Lower bounds from spin-reflection positivity for a six-site cluster with 12 bonds in the attractive Hubbard model

The six sites have one orbital each, and the 12 bonds are 1–2–3–4–5–6, 1–3, 1–4, 1–6, 2–4, 2–5, 2–6 and 3–5. The Hamiltonian is H = −t Σ hᵢⱼ + U Σ nᵢ↑nᵢ↓, where hᵢⱼ = Σσ (c†ᵢσ cⱼσ + h.c.) hops along a bond. Here t = 1 and U = −1, so energies are in units of t.

E(N) is the lowest energy of this finite lattice model with N electrons. We certify E(4) and its even neighbours.

Bounds are rounded outwards (lower ones down, upper ones up), unless marked ≈. Differences and percentages come from the printed numbers, and errors marked < are rounded up.

Every multiplet of 4 electrons has a state with two of each spin. Its amplitudes form a 15×15 matrix W, indexed by the up and down occupations a and b. H acts as L(W) = TW + WT + D∘W, where T is the one-body operator for two spinless fermions, ∘ multiplies entries and D(a, b) = −a·b. So D is minus a Gram matrix.

Replacing a Hermitian W by |W| can't raise that term and changes no other, so some lowest state has W₀ ⪰ 0 (Lieb). If W ≻ 0 and L(W) ⪰ eW, then E(4) tr(W₀W) = tr(W₀L(W)) ≥ e tr(W₀W). This matrix form of Barta's bound needs only 15×15 factorizations for 225 amplitudes. The one-electron levels are −4.068, −0.362, 0, 1, 1.245 and 2.185. W = 1 has L(W) = 2T − 2, so the lowest two give e ≈ 2×(−4.430) − 2 = −10.860. The best determinant found gives −9.74979 and a converged Lanczos vector −9.79276. Errors below are measured from the latter, as shares of the correlation energy between the two, 0.04297.

The matrix exp(−βT) is a number-projected BCS state, and multiplying its entries by exp(−gD), a Gutzwiller factor, keeps it positive. With tr W² = 1 and δ = 10⁻⁷ added to the diagonal, the largest e and the Rayleigh quotient bracket E(4) (a dash is below −100):

β | g = 0 | g = 0.05 | g = 0.1 | g = 0.2 | g = 0.3
0.3 | [−10.13, −8.0] | [−10.15, −7.8] | [−10.17, −7.7] | [−10.21, −7.4] | [−10.24, −7.0]
0.5 | [−9.98, −9.01] | [−9.99, −8.95] | [−10.00, −8.87] | [−10.04, −8.6] | [−10.08, −8.4]
0.7 | [−17.7, −9.31] | [−9.96, −9.28] | [−9.92, −9.24] | [−9.96, −9.13] | [−10.01, −8.96]
1.5 | [–, −9.59] | [−19.7, −9.61] | [−10.9, −9.61] | [−9.865, −9.59] | [−9.92, −9.50]
3 | [–, −9.66] | [−29, −9.700] | [−14.6, −9.718] | [−11.5, −9.712] | [−11.7, −9.64]
10 | [–, −9.718] | [–, −9.750] | [–, −9.770] | [–, −9.769] | [–, −9.714]

The best lower bound here, at β = 1.5 and g = 0.2, errs by 168%, and the best upper bound, at β = 10 and g = 0.1, by 53%. The latter state's own lower bound is worse than that of W = 1. Lanczos vectors grown from W = 1 needn't be positive, so δ is tuned for their lower bounds.

steps | least eigenvalue of W | δ | E(4) ≥ | error | E(4) ≤ | error
4 | −0.04 | 0.1 | −9.95 | 366% | −9.353 | >1000%
8 | −0.01 | 0.1 | −9.90 | 250% | −9.727 | 153%
12 | 6×10⁻⁵ | 0.01 | −9.890 | 226% | −9.79257 | 0.44%
16 | 3×10⁻⁴ | 10⁻⁴ | −9.7973 | 11% | −9.79276 | <0.03%

After 33 Lanczos steps, W's eigenvalues begin 0.995, 0.076, 0.048, 0.024 and 0.021. With δ = 10⁻⁷ it proves −9.79277 ≤ E(4) ≤ −9.79276, in <0.01 s. Other sectors go the same way.

N | size of W | free electrons | E(N) ≥ | E(N) ≤ | E(N) − E(N − 2)
2 | 6 | −8.136 | −8.3273 | −8.3272 | –
4 | 15 | −8.860 | −9.7928 | −9.7927 | [−1.4656, −1.4654]
6 | 20 | −8.860 | −10.6483 | −10.6482 | [−0.8556, −0.8554]
8 | 15 | −6.860 | −9.8560 | −9.8559 | [0.7922, 0.7924]

So at N = 4 the next pair costs 0.6098 to 0.6102 more than the last, against 0.724 for free electrons.